Bounds on the spin states of a ligand-bridged pair of ions of spin 1/2 and 1

The cluster has four orbitals and five electrons, with model parameters in eV:
- ion A: orbital d₁ at ε = −2; U = 5
- ligand L: orbital p at ε = 0; no interaction
- ion B: orbitals d₁ and d₂ at ε = −5.4; U = 5, J = 0.8
Each atom has Σ εᵢnᵢ + U Σ nᵢ↑nᵢ↓, plus Kanamori's (U − 5J/2)nᵢnⱼ − 2J Sᵢ·Sⱼ + J(c†ᵢ↑c†ᵢ↓cⱼ↓cⱼ↑ + h.c.) for each pair of its orbitals. The hopping −t Σσ (c†ᵢσ cⱼσ + h.c.) has t = 1.2 for A(d₁)–L(p) and B(d₁)–L(p).

E(S) is this finite model's lowest energy with total spin S, measured from −10.2 eV, the rounded minimum without hopping. Which spin is lowest, and how much of the Hilbert space does a proof need?

Bounds are rounded outwards (lower ones down, upper ones up, after a tiny safety margin that can shift even round values). Differences and percentages come from the printed numbers.

Write n(s) for an atom with n electrons and spin s. The atomic multiplets used below are
- A: 0(0) at 0; 1(1/2) at −2; 2(0) at 1
- L: 0 for any filling
- B: 1(1/2) at −5.4; 2(1) at −8.2; 2(0) at −6.6; 3(1/2) at −5.2

Sort the states of spin S into classes by the multiplet on each atom. If a state's parts have lengths xₖ, then ⟨H⟩ ≥ Σ fₖxₖ² − 2Σ τₖₗxₖxₗ, where fₖ is class k's atomic energy and τₖₗ, for l < k, is the norm of the hopping between two classes. So this comparison matrix's lowest eigenvalue bounds E(S) from below. H also conserves the parity of the electron count in each of {A(d₁), L(p), B(d₁)} and B(d₂), so each parity sector can have its own matrix, and E(S) is at least the least of their bounds. Numerically a lowest state lies in (even, odd) for S = 1/2 and 3/2. There the matrix has eight classes for S = 1/2 and three classes for S = 3/2.

class | A L B | f | τ to earlier rows, S = 1/2 | τ to earlier rows, S = 3/2 | x² at the bound, S = 1/2 | true weight
1 | 1(1/2) 2(0) 2(1) | 0 | – | – | 0.622 | 0.710
2 | 1(1/2) 2(0) 2(0) | 1.6 | – | no such state | 0.048 | 0.003
3 | 1(1/2) 1(1/2) 3(1/2) | 3 | 1.20 to 1, 1.20 to 2 | 1.20 to 1 | 0.171 | 0.126
4 | 2(0) 1(1/2) 2(1) | 3 | 1.20 to 1 | 1.20 to 1 | 0.103 | 0.117
5 | 2(0) 1(1/2) 2(0) | 4.6 | 1.20 to 2 | no such state | 0.007 | 0.002
6 | 0(0) 2(0) 3(1/2) | 5 | 1.70 to 3 | no such state | 0.013 | 0.009
7 | 2(0) 2(0) 1(1/2) | 5.8 | 1.47 to 4, 0.849 to 5 | no such state | 0.006 | 0.007
8 | 2(0) 0(0) 3(1/2) | 6 | 1.70 to 3, 1.47 to 4, 0.849 to 5 | no such state | 0.030 | 0.026

With their entries unrounded, the matrices' lowest eigenvalues are at least −1.117 and −0.765. Next, keep all states below a cut in f. Alone they give an upper bound. Keeping their coupling to the rest, whose own block is replaced by floors from its comparison matrix, gives a lower bound. For S = 1/2 the cuts keep 1, 3, 15 and 19 of 20 states. The last row is a verified diagonalization, and the others took 0.04 s in all.

method | E(1/2) | E(3/2)
classes by charge alone | ≥ −1.425 | ≥ −0.765
classes by multiplet | ≥ −1.263 | ≥ −0.765
classes by multiplet and parity | ≥ −1.117 | ≥ −0.765
cut at 1 eV | [−1.117, 0.001] | [−0.765, 0.001]
cut at 3 eV | [−1.117, 0.001] | [−0.765, 0.001]
cut at 6 eV | [−0.984, −0.830] | [−0.765, −0.764]
cut at 10 eV | [−0.984, −0.983] | [−0.765, −0.764]
all states | [−0.9834, −0.9833] | [−0.7650, −0.7649]

For S = 1/2 the multiplet bound in the sector shown misses the last row's upper end by 0.1337 eV, or 14% of |E(1/2)|, which measures the gain from hopping. Making the true state's couplings between classes all negative changes nothing, so the slack comes from its parts not attaining the norms and floors. The ground state is a doublet, and the quartet is 218.3 to 218.5 meV higher. Given its upper bound, the rows down to classes by charge alone already exclude the other spin shown.

With every hopping scaled, the bound by multiplet and parity and a numerical eigenvector give these brackets.

factor | E(1/2) | E(3/2) | width/|E(1/2)|
0.25 | [−0.06099, −0.06019] | [−0.05885, −0.05884] | 1.3%
0.5 | [−0.255, −0.242] | [−0.22337, −0.22336] | 5.4%
1.5 | [−2.478, −2.159] | [−1.45466, −1.45465] | 15%
2 | [−4.060, −3.590] | [−2.21080, −2.21079] | 13%